Bottom of the lowest band, from local energies, in an orthorhombic lattice with space group Pca2₁

A particle in the infinite continuum has H = −∇² + V, where

V = −2 C₁ + 2.5 C₂ + 4 C₃ + C₄
C₁ = cos y
C₂ = sin x sin y
C₃ = cos x sin y sin z
C₄ = sin 2x cos z

The coordinates are the phases bᵢ·r of the cell's reciprocal basis, so ∇² = ∂x² + 1.5∂y² + 2∂z², with energies in units of ħ²b₁²/2m. Reciprocal vectors G = (h, j, l) have integer entries, and |G|² = h² + 1.5j² + 2l². Bound the least energy E₀, which is measured from V's mean.

Bounds are rounded outwards (lower ones down, upper ones up). Percentages come from the printed numbers.

Term by term V ≥ −(2×1 + 2.5×1 + 4×1 + 1×1) = −9.5, and subdividing the cell proves V ≥ v = −5.27. To improve on E₀ ≥ −5.27, write H = (∇ + ∇S)†·(∇ + ∇S) + ε, with S real and periodic. Here ε = V + ∇²S − |∇S|² is the local energy of exp(−S). The first term is nonnegative and annihilates exp(−S), so min ε ≤ E₀ ≤ max ε (Barta).

Build S from C₁, C₂, C₃ and C₄. Each symmetrized wave C below has −∇²C = tC, so its coefficient in ∇Cᵢ·∇Cⱼ is that in CᵢCⱼ times (tᵢ + tⱼ − t)/2.

wave | t | size at most
C₁ | 1.5 | 1
C₂ | 2.5 | 1
C₃ | 4.5 | 1
C₄ | 6 | 1
C₅ = cos 2x | 4 | 1
C₆ = cos x sin y cos z | 4.5 | 1
C₇ = sin 2x sin z | 6 | 1
C₈ = cos 2y | 6 | 1
C₉ = sin x sin 2y | 7 | 1
C₁₀ = sin 2x cos y cos z | 7.5 | 1
C₁₁ = cos 2z | 8 | 1
C₁₂ = cos x sin 2y sin z | 9 | 1
C₁₃ = cos 2x cos 2y | 10 | 1
C₁₄ = sin x sin y sin 2z | 10.5 | 1
C₁₅ = sin 2x cos 2y sin z | 12 | 1
C₁₆ = cos 2x cos 2z | 12 | 1
C₁₇ = cos 3x sin y cos z | 12.5 | 1
C₁₈ = cos 2y cos 2z | 14 | 1
C₁₉ = cos 4x | 16 | 1
C₂₀ = cos 2x cos 2y cos 2z | 18 | 1
C₂₁ = sin 3x sin y sin 2z | 18.5 | 1
C₂₂ = cos 4x cos 2z | 24 | 1

C₁² = 1/2 + (1/2) C₈, so |∇C₁|² = 3/4 − (3/4) C₈
C₁C₂ = (1/2) C₉, so ∇C₁·∇C₂ = −(3/4) C₉
C₁C₃ = (1/2) C₁₂, so ∇C₁·∇C₃ = −(3/4) C₁₂
C₁C₄ = C₁₀, so ∇C₁·∇C₄ = 0
C₂² = 1/4 − (1/4) C₅ − (1/4) C₈ + (1/4) C₁₃, so |∇C₂|² = 5/8 − (1/8) C₅ + (1/8) C₈ − (5/8) C₁₃
C₂C₃ = (1/4) C₇ − (1/4) C₁₅, so ∇C₂·∇C₃ = (1/8) C₇ + (5/8) C₁₅
C₂C₄ = (1/2) C₆ − (1/2) C₁₇, so ∇C₂·∇C₄ = C₆ + C₁₇
C₃² = 1/8 + (1/8) C₅ − (1/8) C₈ − (1/8) C₁₁ − (1/8) C₁₃ − (1/8) C₁₆ + (1/8) C₁₈ + (1/8) C₂₀, so |∇C₃|² = 9/16 + (5/16) C₅ − (3/16) C₈ − (1/16) C₁₁ + (1/16) C₁₃ + (3/16) C₁₆ − (5/16) C₁₈ − (9/16) C₂₀
C₃C₄ = (1/4) C₁₄ + (1/4) C₂₁, so ∇C₃·∇C₄ = −C₂₁
C₄² = 1/4 + (1/4) C₁₁ − (1/4) C₁₉ − (1/4) C₂₂, so |∇C₄|² = 3/2 + (1/2) C₁₁ + (1/2) C₁₉ + (3/2) C₂₂

For S = s₁C₁ + s₂C₂ + s₃C₃ + s₄C₄, ε has mean −0.75 s₁² − 0.625 s₂² − 0.5625 s₃² − 1.5 s₄², and its terms include C₁ times −2 − 1.5 s₁, C₂ times 2.5 − 2.5 s₂, C₃ times 4 − 4.5 s₃ and C₄ times 1 − 6 s₄.

The coefficients −4/3, 1, 8/9 and 1/6 would make ∇²S cancel V. Tuned for a term-by-term estimate, S = 0.28 C₂ + 0.87 C₃ + 0.16 C₄ gives
ε = −0.51315625 − 2 C₁ + 1.8 C₂ + 0.085 C₃ + 0.04 C₄ − 0.22673125 C₅ − 0.0896 C₆ − 0.0609 C₇ + 0.13211875 C₈ + 0.03450625 C₁₁ + 0.00169375 C₁₃ − 0.3045 C₁₅ − 0.14191875 C₁₆ − 0.0896 C₁₇ + 0.23653125 C₁₈ − 0.0128 C₁₉ + 0.42575625 C₂₀ + 0.2784 C₂₁ − 0.0384 C₂₂.
The waves add up to at most 5.999 in size, so E₀ ≥ −6.52, which is no better than v.

Tuned for the true minimum, S = −0.51 C₁ + 0.48 C₂ + 0.62 C₃ + 0.15 C₄ gives
ε = −0.58905 − 1.235 C₁ + 1.3 C₂ + 1.21 C₃ + 0.1 C₄ − 0.091325 C₅ − 0.144 C₆ − 0.0744 C₇ + 0.23835 C₈ − 0.3672 C₉ + 0.012775 C₁₁ − 0.4743 C₁₂ + 0.119975 C₁₃ − 0.372 C₁₅ − 0.072075 C₁₆ − 0.144 C₁₇ + 0.120125 C₁₈ − 0.01125 C₁₉ + 0.216225 C₂₀ + 0.186 C₂₁ − 0.03375 C₂₂.
Subdivision proves −2.29 ≤ ε ≤ 2.2 everywhere.

Since min ε is concave in S, it can be maximized numerically, and then proved by subdivision. The listed waves join S in order of their terms' sizes in the last ε above. The shortfall is measured from the upper end of −1.6020 ≤ E₀ ≤ −1.6019, which Ritz's method and a Schur complement give in 436 fully symmetric functions (the ground state is positive, so it has that symmetry).

waves in S | rounded coefficients of C₁, C₂, C₃, C₄ | E₀ ≥ | relative shortfall | time
C₁, C₂, C₃ and C₄ | −0.51, 0.48, 0.62, 0.15 | −2.277 | 42% | 0.2 s
+ C₁₂, C₁₅ | −0.45, 0.49, 0.64, 0.15 | −2.262 | 41% | 0.3 s
+ C₈, C₉, C₂₀ | −0.63, 0.56, 0.73, 0.14 | −2.070 | 29% | 1.2 s
+ C₆, C₁₃, C₁₇, C₁₈, C₂₁ | −0.73, 0.66, 0.77, 0.15 | −1.918 | 20% | 2.7 s
+ C₅, C₇, C₁₀, C₁₁, C₁₄, C₁₆, C₁₉, C₂₂ | −0.71, 0.70, 0.74, 0.16 | −1.747 | 9.1% | 0.6 s
+ 22 more from the previous row's ε | −0.78, 0.77, 0.78, 0.15 | −1.681 | 4.9% | 1.2 s

Add one wave to C₁, C₂, C₃ and C₄ and optimize again, for six of the 18 others. C₂₀ with a rounded coefficient of 0.010 gives E₀ ≥ −2.216 (removing 9.0% of the shortfall). C₈, C₉, C₁₂, C₁₅ and C₂₁ each remove little or nothing.

Second-order perturbation theory gives −2²×(1/2)/1.5 − 2.5²×(1/4)/2.5 − 4²×(1/8)/4.5 − 1²×(1/4)/6 ≈ −2.444, which is provably too low, by about 53% of |E₀|.